Barta and Temple with polynomials for a Coulomb-plus-linear potential in a ball

(a) A particle in the unit ball, with ψ = 0 on the boundary, has H = −∇² + V with V = 2r − 4/r (ħ²/2m = 1). E₀ is its lowest energy with angular momentum ℓ = 2. Enclose E₀.
(b) As in (a), with V = 4r − 4/r.
(c) As in (a), with V = 12r − 4/r.

Bounds are rounded outwards (lower ones down, upper ones up), the second level without V is rounded down, and energy variances are rounded up. Gaps and percentages come from the rounded numbers as printed.

(a) Writing ψ = r²Yf(r), with Y a spherical harmonic, makes f a radial function in 7 dimensions, with ∇²f = f″ + 6f′/r and weight r⁶.

If f > 0 inside, Barta's inequality gives E₀ ≥ inf U, where U = Hf/f.

For f = (1 − r)(1 − 3r/4) = 1 − 7r/4 + 3r²/4, Hf = 13/(2r) − 7/2 − r − 7r²/2 + 3r³/2, and
  r(4 − 3r)(U − 105/4) = 26 − 93r + 347r²/4 − 6r³ = (r − 2/3)²(269/28 − 6r) + (484/7)(r − 37/66)² ≥ 0
so E₀ ≥ 105/4 = 26.25.

Without V the second level of this sector is j² > 82, with j the second zero of the Bessel function of order 5/2. As for hydrogen, −(1/12)∇² − 4/r ≥ −(2/3)²/(1/12) = −16/3, which leaves 11/12 of the kinetic energy. As
  V + 4/r = 2r ≥ 0
H's second level is E₁ ≥ 451/6 − 16/3 > 69 = ρ. If E₁ ≥ ρ, then (H − E₀)(H − ρ) ≥ 0, so a state of mean energy η < ρ and variance σ² gives Temple's bounds η − σ²/(ρ − η) ≤ E₀ ≤ η.

For f = 1 − 7r/4 + 3r²/4, (H − 28)f = 13/(2r) − 63/2 + 48r − 49r²/2 + 3r³/2. Averaging over the normalized measure, ⟨rⁿ⟩ = 7/(n + 7). Then
  ‖f‖² = ⟨1 − 7r/2 + 73r²/16 − 21r³/8 + 9r⁴/16⟩ = 1 − 49/16 + 511/144 − 147/80 + 63/176 = 13/1980
  (f, (H − 28)f) = ⟨13/(2r) − 343/8 + 108r − 1057r²/8 + 643r³/8 − 21r⁴ + 9r⁵/8⟩ = 91/12 − 343/8 + 189/2 − 7399/72 + 4501/80 − 147/11 + 21/32 = −7/15840
  ‖(H − 28)f‖² = ⟨169/(4r²) − 819/(2r) + 6465/4 − 6685r/2 + 3867r² − 4893r³/2 + 2977r⁴/4 − 147r⁵/2 + 9r⁶/4⟩ = 1183/20 − 1911/4 + 6465/4 − 46795/16 + 9023/3 − 34251/20 + 20839/44 − 343/8 + 63/52 = 1007/34320
so η = 28 + (−7/15840)/(13/1980) = 2905/104 and σ² = (1007/34320)/(13/1980) − (7/104)² < 4.47. Thus E₀ ≥ 2905/104 − 4.47/(69 − 2905/104) > 27.823.

So 27.823 ≤ E₀ ≤ 27.933, a gap of 0.33% of the kinetic energy (33.3). Numerically (uncertified) E₀ ≈ 27.8937. On the same scale the lower bounds 26.250 and 27.823 miss it by 4.9% and 0.21%, and the upper by 0.12%.

(b) For f = (1 − r)(1 − 3r/4) = 1 − 7r/4 + 3r²/4, Hf = 13/(2r) − 7/2 + r − 7r² + 3r³, and
  r(4 − 3r)(U − 82/3) = 26 − 292r/3 + 98r² − 12r³ = (r − 2/3)²(72/5 − 12r) + (338/5)(r − 7/13)² ≥ 0
so E₀ ≥ 82/3 > 27.333.

As for hydrogen, −(1/12)∇² − 4/r ≥ −(2/3)²/(1/12) = −16/3, which leaves 11/12 of the kinetic energy. As
  V + 4/r = 4r ≥ 0
H's second level is E₁ ≥ 451/6 − 16/3 > 69 = ρ.

For f = 1 − 7r/4 + 3r²/4, (H − 29)f = 13/(2r) − 65/2 + 207r/4 − 115r²/4 + 3r³. Averaging over the normalized measure, ⟨rⁿ⟩ = 7/(n + 7). Then
  ‖f‖² = ⟨1 − 7r/2 + 73r²/16 − 21r³/8 + 9r⁴/16⟩ = 1 − 49/16 + 511/144 − 147/80 + 63/176 = 13/1980
  (f, (H − 29)f) = ⟨13/(2r) − 351/8 + 227r/2 − 2299r²/16 + 737r³/8 − 429r⁴/16 + 9r⁵/4⟩ = 91/12 − 351/8 + 1589/16 − 16093/144 + 5159/80 − 273/16 + 21/16 = 1/720
  ‖(H − 29)f‖² = ⟨169/(4r²) − 845/(2r) + 1729 − 7475r/2 + 73373r²/16 − 25365r³/8 + 18193r⁴/16 − 345r⁵/2 + 9r⁶⟩ = 1183/20 − 5915/12 + 1729 − 52325/16 + 513611/144 − 35511/16 + 127351/176 − 805/8 + 63/13 = 1687/51480
so η = 29 + (1/720)/(13/1980) = 1519/52 and σ² = (1687/51480)/(13/1980) − (11/52)² < 4.95. Thus E₀ ≥ 1519/52 − 4.95/(69 − 1519/52) > 29.087.

So 29.087 ≤ E₀ ≤ 29.212, a gap of 0.38% of the kinetic energy (33.3). Numerically (uncertified) E₀ ≈ 29.1639. On the same scale the lower bounds 27.333 and 29.087 miss it by 5.5% and 0.23%, and the upper by 0.14%.

(c) For f = (1 − r)(1 − 3r/4) = 1 − 7r/4 + 3r²/4, Hf = 13/(2r) − 7/2 + 9r − 21r² + 9r³, and
  r(4 − 3r)(U − 63/2) = 26 − 114r + 285r²/2 − 36r³ = (r − 1/2)²(102 − 36r) + (9/2)(r − 1/3)² ≥ 0
so E₀ ≥ 63/2 = 31.5.

For f = (1 − r)(1 − 7r/6 + r²/3) = 1 − 13r/6 + 3r²/2 − r³/3, Hf = 9/r − 37/3 + 14r − 74r²/3 + 18r³ − 4r⁴, and
  r(2 − r)(3 − 2r)(U − 33) = 54 − 218r + 295r² − 150r³ + 24r⁴ = (r − 5/8)²[(1 − r)(96 − 24r) + 190/13] + (2601/104)(r − 67/102)² ≥ 0
so E₀ ≥ 33.

As for hydrogen, −(1/12)∇² − 4/r ≥ −(2/3)²/(1/12) = −16/3, which leaves 11/12 of the kinetic energy. As
  V + 4/r = 12r ≥ 0
H's second level is E₁ ≥ 451/6 − 16/3 > 69 = ρ.

For f = 1 − 7r/4 + 3r²/4, (H − 34)f = 13/(2r) − 75/2 + 137r/2 − 93r²/2 + 9r³. Averaging over the normalized measure, ⟨rⁿ⟩ = 7/(n + 7). Then
  ‖f‖² = ⟨1 − 7r/2 + 73r²/16 − 21r³/8 + 9r⁴/16⟩ = 1 − 49/16 + 511/144 − 147/80 + 63/176 = 13/1980
  (f, (H − 34)f) = ⟨13/(2r) − 391/8 + 139r − 389r²/2 + 567r³/4 − 405r⁴/8 + 27r⁵/4⟩ = 91/12 − 391/8 + 973/8 − 2723/18 + 3969/40 − 2835/88 + 63/16 = 17/7920
  ‖(H − 34)f‖² = ⟨169/(4r²) − 975/(2r) + 9187/4 − 5742r + 33187r²/4 − 14091r³/2 + 13581r⁴/4 − 837r⁵ + 81r⁶⟩ = 1183/20 − 2275/4 + 9187/4 − 20097/4 + 232309/36 − 98637/20 + 95067/44 − 1953/4 + 567/13 = 731/12870
so η = 34 + (17/7920)/(13/1980) = 1785/52 and σ² = (731/12870)/(13/1980) − (17/52)² < 8.55. Thus E₀ ≥ 1785/52 − 8.55/(69 − 1785/52) > 34.080.

So 34.080 ≤ E₀ ≤ 34.327, a gap of 0.74% of the kinetic energy (33.5). Numerically (uncertified) E₀ ≈ 34.2108. On the same scale the lower bounds 31.500, 33.000 and 34.080 miss it by 8.1%, 3.6% and 0.39%, and the upper by 0.35%.